Ground state of a quantum tree with five Dirichlet ends

The wires are AB, BC, CD, DE, DG, EF, EH, GI, GJ, JK, AO, AO, BO, CO, JO of length 1. On each, the Hamiltonian is −d²/dx². At an end marked O, ψ = 0. At the vertices A to K, ψ is continuous and its outgoing slopes add up to zero. Bound the lowest level λ₁.

Bounds are rounded outwards (lower ones down, upper ones up), and the tabulated energies are rounded up. Gaps come from the printed bounds.

The total length is 15, and cutting DE, EF, EH, GI or JK would isolate a part from O, so rearrangement onto an interval with one free end gives λ₁ ≥ π²/900 ≥ 0.0109.

The torsion function w solves −w″ = 1. Its vertex values, named after the vertices, obey Σ(own − neighbour's)/ℓ = Σℓ/2, summed over a vertex's wires, of lengths ℓ:

6A − 2B = 3
−2A + 6B − 2C = 3
−2B + 6C − 2D = 3
−2C + 6D − 2E − 2G = 3
−2D + 6E − 2F − 2H = 3
−2E + 2F = 1
−2D + 6G − 2I − 2J = 3
−2E + 2H = 1
−2G + 2I = 1
−2G + 6J − 2K = 3
−2J + 2K = 1

So (A, B, C, D, E, F, G, H, I, J, K) = (12, 21, 36, 72, 97, 102, 68, 102, 73, 44, 49)/10.

wire | ℓ | w, with x from the first end | maximum | ∫w | ∫w²
AB | 1 | 6/5 + 7x/5 − x²/2 | 21/10 at B | 26/15 | 3.1
BC | 1 | 21/10 + 2x − x²/2 | 18/5 at C | 44/15 | 8.8
CD | 1 | 18/5 + 41x/10 − x²/2 | 36/5 at D | 5.483 | 31.1
DE | 1 | 36/5 + 3x − x²/2 | 97/10 at E | 128/15 | 73.3
DG | 1 | 36/5 + x/10 − x²/2 | 7.205 at x = 1/10 | 85/12 | 50.2
EF | 1 | 97/10 + x − x²/2 | 51/5 at F | 301/30 | 100.7
EH | 1 | 97/10 + x − x²/2 | 51/5 at H | 301/30 | 100.7
GI | 1 | 34/5 + x − x²/2 | 73/10 at I | 107/15 | 50.9
GJ | 1 | 34/5 − 19x/10 − x²/2 | 34/5 at G | 5.683 | 32.8
JK | 1 | 22/5 + x − x²/2 | 49/10 at K | 71/15 | 22.4
AO | 1 | 6/5 − 7x/10 − x²/2 | 6/5 at A | 0.683 | 0.6
AO | 1 | 6/5 − 7x/10 − x²/2 | 6/5 at A | 0.683 | 0.6
BO | 1 | 21/10 − 8x/5 − x²/2 | 21/10 at B | 17/15 | 1.7
CO | 1 | 18/5 − 31x/10 − x²/2 | 18/5 at C | 1.883 | 4.6
JO | 1 | 22/5 − 39x/10 − x²/2 | 22/5 at J | 2.283 | 6.8

For a positive function, the least value of −w″/w is a lower bound (Barta), so λ₁ ≥ 1/max w ≥ 0.09803. As a trial state, w gives λ₁ ≤ ∫w/∫w² ≈ 70.05/488.3, at most 0.1435.

A bound on λ₂ comes from the trace of the Green function. Between vertices it is the inverse R of the conductance matrix, and 60R has the lower triangle

A: 23
B: 9 27
C: 4 12 32
D: 3 9 24 63
E: 3 9 24 63 123
F: 3 9 24 63 123 183
G: 2 6 16 42 42 42 68
H: 3 9 24 63 123 123 42 183
I: 2 6 16 42 42 42 68 42 128
J: 1 3 8 21 21 21 34 21 34 47
K: 1 3 8 21 21 21 34 21 34 47 107

Setting ψ = 0 at all vertices lowers no level, and reduces Σ1/λₙ by T = Σℓ(Rᵤᵤ + Rᵤᵥ + Rᵥᵥ)/3 = (59 + 71 + 119 + 249 + 173 + 429 + 429 + 264 + 149 + 201 + 23 + 23 + 27 + 32 + 47)/180 = 51/4. It leaves the lowest levels π² and π². So 1/λ₁ ≤ T + 1/π², or λ₁ ≥ 0.07781, and 1/λ₂ ≤ T + 2/π² − 1/0.1435, or λ₂ ≥ 0.167.

With more digits, the energy of w is 70.050/488.33 ≈ 0.14345, and its variance is 15/488.33 − 0.14345² ≈ 0.01014. Temple's bound is 0.14345 − 0.01014/(0.167 − 0.14345), which leaves nothing. Each further step solves −v″ = w and replaces w by v. The table gives its energy and variance, and Temple's bound both with λ₂ ≥ 0.167 and with λ₂ ≥ 0.448, which an exact count of levels proves.

step | upper | variance | lower, with 0.167 | with 0.448 | smaller gap/upper | time so far
1 | 0.1435 | 0.01014 | no bound | 0.1101 | 23% | <1 ms
2 | 0.134275 | 0.0001842 | 0.12864 | 0.13368 | 0.44% | 3 ms
3 | 0.1338953 | 1.036×10⁻⁵ | 0.133582 | 0.133862 | 0.025% | 4 ms
4 | 0.13386747 | 8.34×10⁻⁷ | 0.1338422 | 0.1338648 | 0.0020% | 6 ms